Slowest relaxation of a stirred mixture of 4 species

N particles react by
2A ⇌ 2C, k = 4 forward, 1 back
A + D ⇌ B + D, k = 1 forward, 1 back
2B ⇌ C + D, k = 4 forward, 1 back
B + C ⇌ B + D, k = 1 forward, 1 back
2C ⇌ 2D, k = 1 forward, 1 back
at rates k·nn′/N, or k·n(n − 1)/N for like reactants. Bound the master equation's least nonzero decay rate Δ, over all compositions, as N → ∞.

All bounds are rounded outwards (lower ones down, upper ones up). The percentage width comes from the printed bounds.

Write dp/dt = −Hp/N. Detailed balance holds at A:B:C:D = 1:1:2:2, so H is similar to a sum of positive terms hᵢⱼ, one for each pair of particles. Two particles: H = [[8,−2,0], [−8,4,−2], [0,−2,2]] on AA,CC,DD; H = [[1,0,−1], [0,1,−1], [−1,−1,2]] on AD,BC,BD; H = [[8,−1], [−8,1]] on BB,CD; and H = 0 on any other pair. So a pair term has norm at most 10.606.

Upper bounds. The fractions obey a′ = −8a² − ad + bd + 2c², b′ = ad − 8b² − bd + 2cd, c′ = 8a² + 4b² − bc + bd − 4c² − cd + 2d², d′ = 4b² + bc − bd + 2c² − cd − 2d². Near an equilibrium, linear observables are eigenfunctions up to an error of order 1/√N, so each nonzero eigenvalue x of the linearized dynamics is at least Δ. Its matrix is minus the Jacobian. For example, by composition A:B:C:D,
1:1:2:2 has [[18,−2,−8,0], [−2,18,−4,−4], [−16,−8,19,−7], [0,−8,−7,11]]/6, x(9x³ − 99x² + 342x − 368) = 0, so Δ ≤ 2.172.

Lower bounds. H² sums products of pair terms that coincide (≥ 0), share one particle (T) or are disjoint (R ≥ 0). If T + tR ≥ κH for n particles and some fixed t, averaging over the n-subsets of N particles gives T + tR(n − 3)/(N − 3) ≥ κH(N − 2)/(n − 2). For large N the left side is at most H², so Δ ≥ κ/(n − 2). For n = 3, κ is the least generalized eigenvalue away from the zero mode. On the classes of connected states on which H acts:
AAA,AAB,ABB,ACC,ACD,ADD,BBB,BCC,BCD,BDD: H = [[24,0,0,−2,0,0,0,0,0,0], [0,8,0,0,0,0,0,−2,0,0], [0,0,8,0,−1,0,0,0,0,0], [−24,0,0,4,0,−2,0,0,0,0], [0,0,−8,0,2,0,0,0,−1,0], [0,0,0,−2,0,4,0,0,0,−2], [0,0,0,0,0,0,24,0,−1,0], [0,−8,0,0,0,0,0,6,−1,−2], [0,0,0,0,−1,0,−24,−2,4,−2], [0,0,0,0,0,−2,0,−2,−1,6]], T = [[384,0,0,−32,0,0,0,0,0,0], [0,0,0,0,0,0,0,−4,2,0], [0,0,0,0,−1,0,0,0,1,0], [−384,0,0,32,0,−4,0,0,0,4], [0,0,−8,0,2,0,24,0,−3,2], [0,0,0,−4,0,12,0,4,1,−14], [0,0,0,0,1,0,384,2,−19,2], [0,−16,0,0,0,4,24,18,−5,−10], [0,16,8,0,−3,2,−456,−10,28,−10], [0,0,0,4,1,−14,24,−10,−5,26]], (κ − 16)(3κ⁸ − 68κ⁷ + 316κ⁶ + 80κ⁵ − 1882κ⁴ + 272κ³ + 3087κ² − 120κ − 1264) = 0, κ = −1.651
AAC,AAD,ABC,ABD,BBC,BBD,CCC,CCD,CDD,DDD: H = [[8,0,0,0,0,0,−6,0,0,0], [0,10,0,−1,0,0,0,−2,0,0], [0,0,1,−1,0,0,0,0,0,0], [0,−2,−1,3,0,−2,0,0,0,0], [0,0,0,0,10,−2,0,−2,0,0], [0,0,0,−1,−2,12,0,0,−2,0], [−8,0,0,0,0,0,12,0,−2,0], [0,−8,0,0,−8,0,0,6,0,−6], [0,0,0,0,0,−8,−6,0,4,0], [0,0,0,0,0,0,0,−2,0,6]], T = [[32,0,0,0,0,0,−48,0,8,0], [0,34,0,−10,16,2,0,−8,0,0], [0,0,0,−1,0,2,0,0,0,0], [0,−20,−1,6,2,−24,0,4,4,0], [0,16,0,1,44,−38,0,−14,4,12], [0,2,1,−12,−38,82,12,4,−14,0], [−64,0,0,0,0,16,96,0,−20,0], [0,−32,0,8,−56,16,0,26,0,−36], [32,0,0,8,16,−56,−60,0,18,0], [0,0,0,0,16,0,0,−12,0,24]], 14κ⁹ − 287κ⁸ + 1389κ⁷ + 5478κ⁶ − 52362κ⁵ + 46774κ⁴ + 235382κ³ − 188344κ² − 53472κ + 15872 = 0, κ = −4.968
That proves nothing.

Lower bounds on Δ as n grows. Knabe's version uses only the n-particle gap ε and the pair term's norm, and the other columns are κ/(n − 2):
n | largest matrix | gap ε of H ≥ | Knabe (ε − 10.606)/(n − 2) | t = 0 | t = 1 | t = 100 | seconds
3 | 10 | 0.5284 | none | fails (≈ −5.0) | fails (≈ −5.0) | fails (≈ −5.0) | 0.01
4 | 19 | 1.462 | none | fails (≈ −2.6) | fails (≈ −1.8) | 0.0891 | 0.02
5 | 28 | 2.777 | none | fails (≈ −1.5) | fails (≈ −0.72) | 2.107 | 0.02
7 | 60 | 6.748 | none | fails (≈ −0.66) | 0.388 | 2.158 | 0.05
10 | 146 | 16.01 | 0.6755 | fails (≈ −0.16) | 1.38 | 2.1664 | 0.1
15 | 408 | 29.64 | 1.46 | 0.170 | 1.96 | 2.1689 | 1

So 2.1689 ≤ Δ ≤ 2.172, a width of 0.14% of the upper bound. A worst state (uncertified) at n = 15, t = 100 has mean composition 18:16:32:34%, against 17:17:33:33% for the best equilibrium above.